Cutting a C₁₈H₁₂ hydrocarbon with one pentagon, one hexagon and two heptagons into fragments: lower bounds in the Hubbard model

The molecule is C₁₈H₁₂, with the SMILES C1=CC=C2C3=CC=CC=C3C3=C2C(=C1)C=CC=C3. Its 18 carbons, numbered in that order, have one π orbital each, and the 21 bonds are 1–2–…–14, 15–16–17–18, 1–14, 4–12, 5–10, 11–18 and 13–15. The Hamiltonian is H = −t Σ hᵢⱼ + U Σ nᵢ↑nᵢ↓, where hᵢⱼ = Σσ (c†ᵢσ cⱼσ + h.c.) hops along a bond. Here t = 1 and U = 8, so energies are in units of t.

We bound E₀, the lowest energy of this finite lattice model with 18 π electrons, using interacting pieces of at most seven atoms.

Bounds are rounded outwards (lower ones down, upper ones up). Gaps and percentages come from the printed numbers.

From above, the best determinant found, which breaks spin symmetry with |n↑ − n↓| up to 0.94, gives −4.695 and a matrix-product state of bond dimension 200 gives E₀ ≤ −6.429, with a hopping energy of −12.2. For a lower bound, put xᵢ = nᵢ − 1 and qᵢ = xᵢ²/2. Since Σxᵢ = 0, the on-site terms equal 8Σqᵢ, and any multiple μΣxᵢ can be subtracted. If H is cut into pieces, E₀ is at least the sum of their lowest eigenvalues, each taken over all electron numbers N and spins S (Anderson's bound).

Start with the stars (an atom and its neighbours). Each term is shared equally among those of the 18 pieces that contain it. Here μ = 0. Like pieces share a row.

piece | how many | N, S | energy ≥
−(1/2)(h₁₂ + h₂₃) + (8/3)(q₁ + q₂ + q₃) | 6 | 3, 1/2 | −0.4988
−(1/2)(h₁,₁₄ + h₁₃,₁₄) + (8/3)(q₁ + q₁₄) + 2q₁₃ | 6 | 3, 1/2 | −0.5282
−(1/2)(h₃₄ + h₄₅ + h₄,₁₂) + (8/3)q₃ + 2(q₄ + q₅ + q₁₂) | 4 | 4, 1 | −0.7844
−(1/2)(h₄,₁₂ + h₁₁,₁₂ + h₁₂,₁₃) + 2(q₄ + q₁₁ + q₁₂ + q₁₃) | 1 | 4, 1 | −0.8137
−(1/2)(h₁₂,₁₃ + h₁₃,₁₄ + h₁₃,₁₅) + 2(q₁₂ + q₁₃) + (8/3)(q₁₄ + q₁₅) | 1 | 4, 1 | −0.7546

So E₀ ≥ −6×0.4988 − 6×0.5282 − 4×0.7844 − 0.8137 − 0.7546 = −10.8679. The pieces' ground states disagree: ⟨h₃₄⟩ is 0.78 in {3, 4, 5, 12} but 1.03 in {2, 3, 4} (the symmetry-averaged trial state has 0.59), and ⟨q₁₂⟩ is 0.051 in {3, 4, 5, 12} but 0.121 in {4, 11, 12, 13} (the trial state has 0.045). Moving a little of a term to the piece where it contributes the higher energy raises the sum.

The next table tunes the shares, then adds a free-electron piece that spans the whole graph (its minimum is −Σ|one-electron levels|), and then lets overlapping pieces trade terms Sᵢ·Sⱼ, xᵢxⱼ and longer hops that cancel in the sum. Each entry has its own tuned μ.

pieces | how many | atoms in each | equal | tuned | free piece | trades | gap/hopping energy | seconds
bonds | 21 | 2 | −19.50 | −19.32 | −17.06 | −17.06 | 87% | 3.1
stars | 18 | 3–4 | −10.87 | −8.56 | −8.56 | −8.52 | 17% | 5.6
connected triples | 30 | 3 | −11.99 | −10.07 | −10.07 | −10.04 | 30% | 6.5
pentagons, hexagons and heptagons | 4 | 5–7 | −8.45 | −8.35 | −8.35 | −8.35 | 16% | 65
connected sets of four | 51 | 4 | −11.66 | −8.13 | −8.13 | −7.88 | 12% | 69
bonds with all their neighbours | 21 | 4–6 | −10.30 | −7.78 | −7.78 | −7.49 | 8.7% | 62

For the bonds with all their neighbours, the three steps remove 65%, 0% and 7% of the equal shares' gap. The connected sets of four end above the pentagons, hexagons and heptagons, although the latter have up to seven atoms.

Here is a whole certificate on the pentagons, hexagons and heptagons, with the shares from the column “tuned” rounded. Here μ = 0. Copies are images under the twofold symmetry of H. A piece's slack is its mean in the symmetry-averaged trial state less its bound.

piece | copies | N, S | energy ≥ | slack
−(h₁₂ + h₁,₁₄ + h₂₃ + h₃₄ + h₁₃,₁₄) − 0.5(h₄,₁₂ + h₁₂,₁₃) + 8(q₁ + q₂ + q₃ + q₁₄) + 2.8(q₄ + q₁₂) + 4q₁₃ + 0.1x₁₂ | 2 | 7, 1/2 | −2.274 | 0.359
−(h₄₅ + h₁₀,₁₁) − 0.5(h₄,₁₂ + h₁₁,₁₂) − 0.7h₅,₁₀ + 5.2(q₄ + q₁₁) + 5.5(q₅ + q₁₀) + 2.4q₁₂ − 0.2x₁₂ | 1 | 5, 1/2 | −1.589 | 0.936
−(h₅₆ + h₆₇ + h₇₈ + h₈₉ + h₉,₁₀) − 0.3h₅,₁₀ + 2.5(q₅ + q₁₀) + 8(q₆ + q₇ + q₈ + q₉) | 1 | 6, 0 | −2.223 | 0.277

So E₀ ≥ −2×2.274 − 1.589 − 2.223 = −8.360. The slacks of all copies add up to 1.931, which is this certificate's gap, and 48% of that lies in the piece on {4, 5, 10, 11, 12}. The best entry in the table of all the cuts gives −7.49 ≤ E₀ ≤ −6.429.